Order of two Bloch levels at K in a hexagonal lattice with space group P6/mmm

A particle in the infinite continuum has H = −∇² + V, with

V = 0.1 C₁ + 0.1 C₂
C₁ = [cos x + cos y + cos(x − y)] cos z
C₂ = cos 2z

The coordinates are the phases bᵢ·r of the cell's reciprocal basis, so ∇² = ∂x² + ∂x∂y + ∂y² + 0.5∂z², with energies in units of ħ²b₁²/2m. Reciprocal vectors G = (h, j, l) have integer entries, and |G|² = h² + hj + j² + 0.5l².

At Bloch vectors ±k, with k = (1/3, 1/3, 0), sector A is even under (x, y, z) → (x, y, −z) and (−x, −y, −z), and odd under (−x, −x + y, z). Sector B is even under (−x, −x + y, z), (−x + y, y, z) and (−x, −y, −z). Bound their lowest levels, E_A and E_B, and Δ = E_B − E_A.

Bounds are rounded outwards (lower ones down, upper ones up), and each term in a sum's upper bound is rounded up. Percentages and bounds on Δ come from the printed numbers.

Term by term V ≥ −(0.1×3 + 0.1×1) = −0.4, and subdividing the cell proves V ≥ v = −0.213.

Sector A has symmetrized waves of kinetic energy 1/3, 5/6, 4/3, …, of which six are needed.

function | kinetic energy t | mean square
f₁ = cos(2x/3 − y/3) − cos(x/3 + y/3) | 1/3 | 1
f₂ = cos(2x/3 − y/3) cos z − cos(x/3 + y/3) cos z | 5/6 | 1/2
f₃ = cos(4x/3 − 2y/3) cos z − cos(2x/3 + 2y/3) cos z | 11/6 | 1/2
f₄ = cos(2x/3 − y/3) cos 2z − cos(x/3 + y/3) cos 2z | 7/3 | 1/2
f₅ = cos(5x/3 − y/3) cos z − cos(4x/3 + y/3) cos z | 17/6 | 1/2
f₆ = cos(5x/3 − 4y/3) cos z − cos(x/3 + 4y/3) cos z | 17/6 | 1/2

C₁f₁ = −(1/2) f₂ − (1/2) f₃ + (1/2) f₅ + (1/2) f₆
C₂f₁ = f₄
Vf₁ = −0.05 f₂ − 0.05 f₃ + 0.1 f₄ + 0.05 f₅ + 0.05 f₆

So f₁ has energy θ = 1/3, and squared couplings (after normalization) w₂ = 0.05²/2 = 0.00125, w₃ = 0.05²/2 = 0.00125, w₄ = 0.1²/2 = 0.005, w₅ = 0.05²/2 = 0.00125 and w₆ = 0.05²/2 = 0.00125. Orthogonal to f₁, H ≥ t + v ≥ 5/6 − 0.213 = 1861/3000. By the Schur complement, any E below 1861/3000 with Σ w/(t + v − E) ≤ θ − E is a lower bound. At E = 0.3242 the sum is 0.00125/(2221/7500) + 0.00125/(9721/7500) + 0.005/(13471/7500) + 0.0025/(17221/7500) ≤ 0.00423 + 0.00097 + 0.00279 + 0.00109 = 0.00908, and θ − E = 137/15000, so E_A ≥ 0.3242. Temple's inequality, with variance Σw = 0.01 and the second level at least 1861/3000, gives 1/3 − 0.01/0.287 ≥ 0.2984. V averages 0.05 in f₂, so f₁ + u f₂ has energy (1/3 − 0.05 u + (53/120) u²)/(1 + 0.5 u²), and u = 0.091 gives E_A ≤ 0.3311.

Sector B starts at t = 1/3, 5/6, 4/3, …, of which five are needed.

function | t | mean square
g₁ = cos(2x/3 − y/3) + cos(x/3 − 2y/3) + cos(x/3 + y/3) | 1/3 | 3/2
g₂ = [cos(2x/3 − y/3) + cos(x/3 − 2y/3) + cos(x/3 + y/3)] cos z | 5/6 | 3/4
g₃ = [cos(4x/3 − 2y/3) + cos(2x/3 − 4y/3) + cos(2x/3 + 2y/3)] cos z | 11/6 | 3/4
g₄ = [cos(2x/3 − y/3) + cos(x/3 − 2y/3) + cos(x/3 + y/3)] cos 2z | 7/3 | 3/4
g₅ = [cos(5x/3 − 4y/3) + cos(5x/3 − y/3) + cos(4x/3 − 5y/3) + cos(4x/3 + y/3) + cos(x/3 − 5y/3) + cos(x/3 + 4y/3)] cos z | 17/6 | 3/2

C₁g₁ = g₂ + g₃ + (1/2) g₅
C₂g₁ = g₄
Vg₁ = 0.1 g₂ + 0.1 g₃ + 0.1 g₄ + 0.05 g₅

Here θ = 1/3, and w₂ = 0.1²/2 = 0.005, w₃ = 0.1²/2 = 0.005, w₄ = 0.1²/2 = 0.005 and w₅ = 0.05² = 0.0025. E must stay below 5/6 − 0.213 = 1861/3000. At E = 0.309 the sum is 0.005/(467/1500) + 0.005/(1967/1500) + 0.005/(2717/1500) + 0.0025/(3467/1500) ≤ 0.0161 + 0.0039 + 0.0028 + 0.0011 = 0.0239, and θ − E = 73/3000, so E_B ≥ 0.309. Temple's inequality, with variance Σw = 0.0175, gives 1/3 − 0.0175/0.287 ≥ 0.272. V averages 0.05 in g₂, so g₁ + u g₂ has energy (1/3 + 0.1 u + (53/120) u²)/(1 + 0.5 u²), and u = −0.18 gives E_B ≤ 0.325.

So far −0.0221 ≤ Δ ≤ 0.0008, which leaves the order open. Now let P project on a sector's n functions of least kinetic energy, listed above or not. Ritz's upper bound ignores the rest. Schur's lower bound keeps the couplings to them, but lowers V to −0.213 among them. Aronszajn's lowers W = V + 0.213 ≥ 0 to WP(PWP)⁻¹PW, and also bounds the second level, which Temple's inequality needs.

sector | n | Ritz (upper) | Schur | Aronszajn | Temple | (upper − best lower)/splitting | time
A | 1 | 0.3334 | 0.3242 | 0.3246 | 0.2996 | 101% | 3 ms
A | 3 | 0.3311 | 0.3263 | 0.3264 | 0.3155 | 54% | 3 ms
A | 8 | 0.3280 | 0.3268 | 0.3269 | 0.3235 | 13% | 3 ms
A | 18 | 0.3270010 | 0.3269949 | 0.3269950 | 0.3269467 | 0.069% | 3 ms
A | 43 | 0.32699528 | 0.32699527 | 0.32699527 | 0.32699525 | 0.00011% | 5 ms
B | 1 | 0.334 | 0.309 | 0.311 | 0.279 | 263% | 5 ms
B | 3 | 0.3244 | 0.3171 | 0.3173 | 0.3032 | 81% | 5 ms
B | 7 | 0.318299 | 0.318254 | 0.318255 | 0.317996 | 0.50% | 5 ms
B | 17 | 0.31825874 | 0.31825779 | 0.31825779 | 0.31824718 | 0.011% | 5 ms
B | 38 | 0.31825783 | 0.31825782 | 0.31825782 | 0.31825780 | 0.00011% | 7 ms

Hence −0.00873746 ≤ Δ ≤ −0.00873744, and B is lower. Among all the levels at this k (uncertified), E_A is shared by bands 2 and 3 and E_B is band 1.

First-order perturbation theory gives Δ = 0, missing the splitting. Second order gives 1/3 − 0.00125/0.5 − 0.00125/1.5 − 0.005/2 − 0.0025/2.5 ≈ 0.32650 for A, which is provably too low, by about 5.7% of |Δ|. For B it gives 1/3 − 0.005/0.5 − 0.005/1.5 − 0.005/2 − 0.0025/2.5 ≈ 0.31650, which is provably too low, by about 20% of |Δ|.

Against E_A ≈ 0.326995, at n = 8 the Ritz value, 0.327926, is 0.000931 too high and the Schur bound, 0.326889, is 0.000106 too low. The omitted part of the state has mean kinetic energy 2.84 and mean potential 0.05 (uncertified), where the bound assumes −0.213. Giving every omitted function the least of their kinetic energies, 17/6, makes the Schur bound 0.326883, which multiplies its error by 1.1. Using the floor −0.4 instead makes the Schur bound 0.326797, which multiplies its error by 1.9.